A waveguide of width 3 with one bulge

x | 0 | 4 | 10 | 11 | 13 | 16
ceiling | 3 | 5 | 6 | 5 | 4 | 3
floor | 0 | 0 | 0 | 0 | 0 | 0

Two hard walls run straight between these heights, and level beyond them. Bound the eigenvalues λₙ of −∇² below the continuum.

Bounds are rounded outwards (lower ones down, upper ones up), and all levels with the potential V are rounded down. Gaps and percentages come from the printed numbers.

The continuum's edge is π²/9 = 1.096623. A cross-section of width w costs at least V = π²/w², so the lowest level of −f″ + Vf is a lower bound. Trial states f(x) times the local transverse ground state instead see W = V + (π²(a² + ab + b²)/3 + (a − b)²/4)/w², where a and b are the floor's and ceiling's slopes. So every level of −f″ + Wf is an upper bound (Born–Huang).

x | w | a, b | Ww²
0 to 4 | 3 to 5 | 0, 1/2 | 13π²/12 + 1/16 = 10.75
4 to 10 | 5 to 6 | 0, 1/6 | 109π²/108 + 1/144 = 9.968
10 to 11 | 6 to 5 | 0, −1 | 4π²/3 + 1/4 = 13.41
11 to 13 | 5 to 4 | 0, −1/2 | 13π²/12 + 1/16 = 10.75
13 to 16 | 4 to 3 | 0, −1/3 | 28π²/27 + 1/36 = 10.26

At the energy edge − κ², the solution that decays on the left starts with f′/f = κ. By Sturm, a level lies lower exactly if f has a node or ends with f′/f < −κ. In unit steps, integrate with each step's least V at κ = 0.86, and with its largest W at κ = 0.81. The integration carries unrounded values.

to x | w there | least V | f′/f | largest W | f′/f
1 | 7/2 | 0.806 | 0.715 | 1.195 | 0.858
2 | 4 | 0.617 | 0.575 | 0.878 | 0.709
3 | 9/2 | 0.487 | 0.451 | 0.672 | 0.557
4 | 5 | 0.395 | 0.338 | 0.531 | 0.419
5 | 31/6 | 0.370 | 0.262 | 0.399 | 0.264
6 | 16/3 | 0.347 | 0.200 | 0.373 | 0.154
7 | 11/2 | 0.326 | 0.140 | 0.350 | 0.053
8 | 17/3 | 0.307 | 0.079 | 0.330 | −0.059
9 | 35/6 | 0.290 | 0.009 | 0.310 | −0.208
10 | 6 | 0.274 | −0.075 | 0.293 | −0.466
11 | 5 | 0.274 | −0.174 | 0.536 | −0.680
12 | 9/2 | 0.395 | −0.165 | 0.531 | −1.745
13 | 4 | 0.487 | −0.047 | 0.672 | node
14 | 11/3 | 0.617 | 0.201 | 0.763 | –
15 | 10/3 | 0.734 | 0.455 | 0.924 | –
16 | 3 | 0.888 | 0.654 | 1.140 | –

The first ends above −0.86 with no node, so no level is below 0.3570. The second has a node, so λ₁ ≤ 0.4406. These and finer steps give these levels, where with V only the first is a bound:

step | levels with V | with W
1 | 0.3733, 0.5517, 0.7622, 0.9660 | 0.4315, 0.6684, 0.9039, 1.09298
1/4 | 0.3865, 0.5769, 0.7970, 1.0022 | 0.4142, 0.6322, 0.8585, 1.0584
1/32 | 0.3907, 0.5850, 0.8079, 1.0133 | 0.4096, 0.6228, 0.8462, 1.0470

Cutting off a lead 1.5 widths down with a Robin wall of coefficient κ leaves a tail that costs at least its threshold minus κ². So λₙ is at least the smaller of that and the cut region's n-th level, which finite elements bound by Lehmann–Goerisch. The same functions, with tails that decay at the rate κ, give upper bounds. Binding is the edge minus the upper bound.

n | κ | lower | upper | binding/edge | gap/binding
1 | 0.8326 | 0.403158 | 0.403159 | 63.2% | 0.00014%
2 | 0.6969 | 0.610812 | 0.610813 | 44.3% | 0.00021%
3 | 0.5152 | 0.831061 | 0.831062 | 24.2% | 0.00038%
4 | 0.2596 | 1.02920 | 1.02921 | 6.15% | 0.015%

Neumann cuts at x = 0 and 16 leave level 5 at or above 1.208, so exactly four levels lie below the edge. Of the binding energies of the first four, in steps of 1/32, V gives 102%, 105%, 109% and 124%, and W gives 99%, 98%, 94% and 74%.